Quantum energy of scalar vibrations on the deltoidal trihexagonal lattice at T = 1/4

The infinite deltoidal trihexagonal lattice has sites A to F in each cell (r₁,r₂). The bonds are A–B, A–C, A–F(0,−1), B–D(−1,0), B–E, B–E(0,−1), C–D, C–E, C–E(1,−1), D–F, E–F, E–F(−1,0) and their translates, where a bare letter means cell 0. Each site has one displacement u, with mass 1. Bonds have energy ½κ(u − u′)², with κ = 1 on every bond. With ħ and Boltzmann's constant 1, bound W, the excess of the quantum over the classical mean energy per mode.

Bounds are rounded outwards (lower ones down, upper ones up), and the gaps between them come from the printed numbers.

W is the mean of g = T(y coth y − 1), y = 2√x, over the eigenvalues x = ω² of D, the matrix of force constants. As a sum of 2Tx/(x + ν²) over Matsubara frequencies ν, g(x) has derivatives of alternating sign. The absolute entries of D map the site weights (1, 2, 2, 1, 4, 2) to (9, 18, 18, 9, 36, 18), at most 9 times as much, so x ≤ 9.

Summing the squares in a row of Dᵏ gives the diagonal of D²ᵏ.
At A and D, D²: 3² + 3×1² = 12; D⁴: 12² + 3×7² + 3×2² + 3×1² = 306; D⁶: 57² + 3×45² + 3×26² + 3×10² + 6×3² + 6×2² = 11730.
At B, C and F, D²: 4² + 4×1² = 20; D⁴: 20² + 2×10² + 2×7² + 4×2² + 6×1² = 720; D⁶: 114² + 2×87² + 2×45² + 4×25² + 6×14² + 2×4² + 4×3² + 4×2² + 6×1² = 35950.
At E, D²: 6² + 6×1² = 42; D⁴: 42² + 6×10² + 6×2² + 6×1² = 2394; D⁶: 312² + 6×87² + 6×26² + 6×16² + 6×4² + 18×1² = 148464.

For k = 0, 1, …, the moments mₖ = ⟨xᵏ⟩ begin 1, 4, 21, 128, 861, 6194, 46629, 361904. The means of (9 − x)xᵏ begin 5, 15, 61, 291, 1555, 9117.

A Gauss, Radau or Lobatto rule replaces the spectrum by a few weighted nodes with the same moments up to order K, fixing none, one or both ends of x's range as nodes. The others are the roots of a polynomial that is orthogonal under the weight which vanishes at those ends. The rule integrates a Hermite interpolant of g, whose remainder has one sign, so rules with a node at 0 give lower bounds and the others upper bounds.
K = 1: Lobatto gives (5/9) g(0) + (4/9) g(9), so W ≥ 0.555.
   Gauss gives g(4), so W ≤ 0.751.
K = 2: Radau gives (5/21) g(0) + (16/21) g(21/4), so W ≥ 0.682.
   Radau gives (5/6) g(3) + (1/6) g(9) ≈ 0.5148 + 0.2083, so W ≤ 0.724.
K = 3: Lobatto gives (80/549) g(0) + 0.7477 g(61/15) + (71/666) g(9) ≈ 0 + 0.567 + 0.133, so W ≥ 0.700.
   Gauss, from the roots of 5x² − 44x + 71, gives 0.58805 g((22 − √129)/5) + 0.41195 g((22 + √129)/5) ≈ 0.2845 + 0.4291, so W ≤ 0.714.
K = 4: Radau, from the roots of 71x² − 756x + 1697, gives (164/1697) g(0) + 0.6437 g(3.216) + 0.25967 g(7.4318) ≈ 0 + 0.4171 + 0.2890, so W ≥ 0.7061.
   Radau, from the roots of 20x² − 135x + 161, gives 0.404271 g(1.54726) + 0.5232904 g(5.2027) + (41/566) g(9) ≈ 0.15386 + 0.46611 + 0.09055, so W ≤ 0.7106.
K = 5: Lobatto, from the roots of 322x² − 2787x + 5087, gives 0.07147 g(0) + 0.51757 g(2.6158) + 0.35551 g(6.0395) + 0.05545 g(9) ≈ 0 + 0.29045 + 0.34801 + 0.06931, so W ≥ 0.7077.
   Gauss, from the roots of 82x³ − 1087x² + 3842x − 3037, gives 0.2740 g(1.110) + 0.5533 g(4.200) + 0.17265 g(7.9464) ≈ 0.0802 + 0.4290 + 0.2002, so W ≤ 0.7094.
K = 6: Radau, from the roots of 3037x³ − 44556x² + 188051x − 215190, gives 0.0461267 g(0) + 0.343637 g(1.86034) + 0.464911 g(4.69044) + 0.145325 g(8.12027) ≈ 0 + 0.15045 + 0.38739 + 0.17073, so W ≥ 0.70857.
   Radau, from the roots of 1636x³ − 19266x² + 60311x − 41103, gives 0.227456 g(0.942651) + 0.529946 g(3.77690) + 0.205504 g(7.05673) + 0.0370943 g(9) ≈ 0.058194 + 0.382902 + 0.221593 + 0.046369, so W ≤ 0.70906.

Gaps are relative to the last row's midpoint, W ≈ 0.709, and some odd K are skipped.
K | W ≥ | W ≤ | gap/W
6 | 0.70857 | 0.70906 | 0.069%
7 | 0.70873 | 0.70892 | 0.027%
8 | 0.708790 | 0.708856 | 0.0093%
10 | 0.7088238 | 0.7088324 | 0.0012%
12 | 0.7088278 | 0.7088290 | 0.00017%
13 | 0.70882816 | 0.70882857 | 5.8×10⁻⁵%
These rules and 20 exact moments took 0.1 s. The Wigner–Kirkwood series begins 4/3 − 28/15 + 4096/945 − 2624/225 ≈ −7.861, with growing terms. At K = 8, knowing only x ≤ 18 gives W ≤ 0.708888, and having no ceiling W ≤ 0.708913, which multiply the gap by 1.5 and 1.9.

Taking diagonal elements on F alone, with moments 1, 4, 20, 114, 720, 4934, …, bounds its kinetic energy per coordinate: 0.48291578 ≤ ⟨p²/2m⟩ ≤ 0.48291597, where classically it is 1/8.